The Hartree–Fock weight in triplet MgSi, from energy moments

MgSi has a bond of 2.56 Å, with z pointing from Mg to Si. Ĥ is the Coulomb Hamiltonian of 6 electrons (20 more are frozen) in 8 orbitals: 7σ² 8σ² 3π² of Hartree–Fock (ROHF) in cc-pVTZ, and the 4 virtual combinations closest to the ANO-RCC-MB space. Its rounded integrals define a finite-basis problem, not the continuum one. Energies are in mEh, with totals counted from E(ROHF) = −488.472 Eh. The spin-averaged Fock levels are 7σ −540 (80% on Si), 8σ −269 (61% on Mg), 3π −97 (90% on Si), 9σ 3 (60% on Mg), 4π 90 (90% on Mg) and 10σ 240 (59% on Mg). Percentages are uncertified weights of orbitals on atoms and, below, of vectors in excitations i → a of the ROHF determinant (only the largest are listed).

ψ is the lowest of 384 ³A₂ states (in C₂v), with energy E₀. Bound w = |⟨Φ|ψ⟩|², for the ROHF determinant Φ, from its Lanczos coefficients a_k (diagonal) and b_k, which encode its energy moments, and a sharp floor under the second level. Bounds are rounded outwards. Widths are taken from the printed bounds; other table entries, intermediate steps and diagnostics use unrounded values.

As exceptions, (V/D)², the share of the variance and the share of the slack come from the printed numbers.

The second ³A₂ level (80% 8σ → 9σ), rounded down, is β = 26. A verified Cholesky factorization of Ĥ − β plus a rank-one term proves that only ψ lies below it (this step needs the whole matrix, and is not timed below). So w is Φ's whole weight below 26. These are the heaviest excitations in ψ, each with the norm V and mean energy D of its part of ĤΦ, and the first-order weight (V/D)² (all uncertified):
excitation | coupling V | energy D | (V/D)² | weight in ψ
8σ² → 9σ² | 70 | 219 | 0.10 | 0.062
8σ → 9σ | 16 | 53 | 0.091 | 0.038
8σ 3π → 9σ 4π | 52 | 360 | 0.021 | 0.016
8σ² → 4π² | 56 | 388 | 0.021 | 0.012
3π → 4π | 0 | – | 0 | 0.0050

Their V² make up 48% of the variance, b₁² = 150.65². With a₁ = 0, Cantelli's inequality gives w ≥ 26²/(26² + 150.65²) ≈ 0.028. Next, a₂ = 572.46, so the Ritz values are 286.23 ∓ √(286.23² + 150.65²) = −37.22 and 609.68. As E₀ is below the first, averaging (Ĥ − 609.68)² in Φ gives w ≤ (150.65² + 609.68²)/646.90² ≈ 0.943 (Gauss). For the other side, the pivots of the Lanczos matrix minus β start from d₁ = −26, with d₂ = 572.46 − 26 + 150.65²/26 = 1419.4. Closing the chain with a* = β + b₂²/d₂ = 26 + 333.16²/1419.4 = 104.2 makes β an eigenvalue, with the levels −118.3, 26 and 769 (Gauss–Radau) and the lowest eigenvector (1, −0.7852, 1.1758). No spectrum with these moments has less weight below β (Chebyshev–Markov–Stieltjes), so w ≥ 1/(1 + 0.7852² + 1.1758²) ≈ 0.333.

Repeating this for 10 steps (1 ms to find a_k and b_k), the lowest levels also enclose E₀ (Lehmann, Ritz). The last column uses the uncertified w = 0.8347:
k | a_k | b_k | d_k | a* | E₀ ≥ | E₀ ≤ | w ≥ | w ≤ | width/(1 − w)
1 | 0 | 151 | −26 | −847 | −873.0 | 0 | 0.028 | 1 | 5.9
2 | 572 | 333 | 1419 | 104 | −118.3 | −37.2 | 0.333 | 0.943 | 3.7
3 | 905 | 564 | 801 | 423 | −72.3 | −45.3 | 0.570 | 0.908 | 2.0
4 | 1493 | 816 | 1071 | 648 | −59.4 | −48.0 | 0.706 | 0.889 | 1.1
5 | 1641 | 869 | 993 | 786 | −55.1 | −49.5 | 0.769 | 0.876 | 0.65
6 | 1589 | 739 | 802 | 706 | −53.4 | −50.5 | 0.801 | 0.864 | 0.38
7 | 1304 | 579 | 598 | 586 | −52.6 | −51.2 | 0.816 | 0.852 | 0.22
8 | 1285 | 609 | 699 | 556 | −52.20 | −51.55 | 0.826 | 0.846 | 0.12
9 | 1311 | 761 | 755 | 794 | −52.04 | −51.69 | 0.830 | 0.842 | 0.073
10 | 1368 | 639 | 574 | 737 | −51.97 | −51.79 | 0.8327 | 0.8392 | 0.039

At k = 3, 78% of the slack is in the lower bound, whose spectrum puts 0.38 at 26. The true second level has 0.028, and the heaviest excited levels have 0.028 at 27 (80% 8σ → 9σ), 0.021 at 63 (39% 3π → 4π) and 0.023 at 136 (44% 8σ² → 9σ²), uncertified. Lowering β to −13 or −36 would leave w ≥ 0.221 or 0.010. Knowing E₀ = −51.92 would give Eckart's w ≥ 26/77.92 ≈ 0.333, and Gordon's w ≤ 1/(1 + (51.92/150.65)²) ≈ 0.894, and then [0.731, 0.865] at k = 2, [0.798, 0.854] at k = 3 and [0.818, 0.846] at k = 4.

Varying Mg–Si, with new orbitals each time:
Mg–Si | b₁ | a₂ | b₂ | β | w ≥ (Cantelli) | w at k = 2 | w later | heaviest excitation
2.20 Å | 159 | 625 | 372 | 26 | 0.026 | [0.307, 0.946] | [0.8429, 0.8459] at k = 11 | 6.4% 8σ² → 9σ²
2.56 Å | 151 | 572 | 333 | 26 | 0.028 | [0.333, 0.943] | [0.8336, 0.8372] at k = 11 | 6.2% 8σ² → 9σ²
3.00 Å | 139 | 520 | 276 | 34 | 0.056 | [0.449, 0.941] | [0.8517, 0.8561] at k = 10 | 4.4% 8σ² → 9σ²
3.50 Å | 133 | 481 | 232 | 42 | 0.091 | [0.558, 0.938] | [0.8902, 0.8951] at k = 8 | 3.7% 8σ² → 4π²
4.10 Å | 130 | 452 | 207 | 50 | 0.129 | [0.630, 0.934] | [0.9015, 0.9063] at k = 5 | 4.5% 8σ² → 4π²

So w is lower at 2.56 Å than at any other value shown.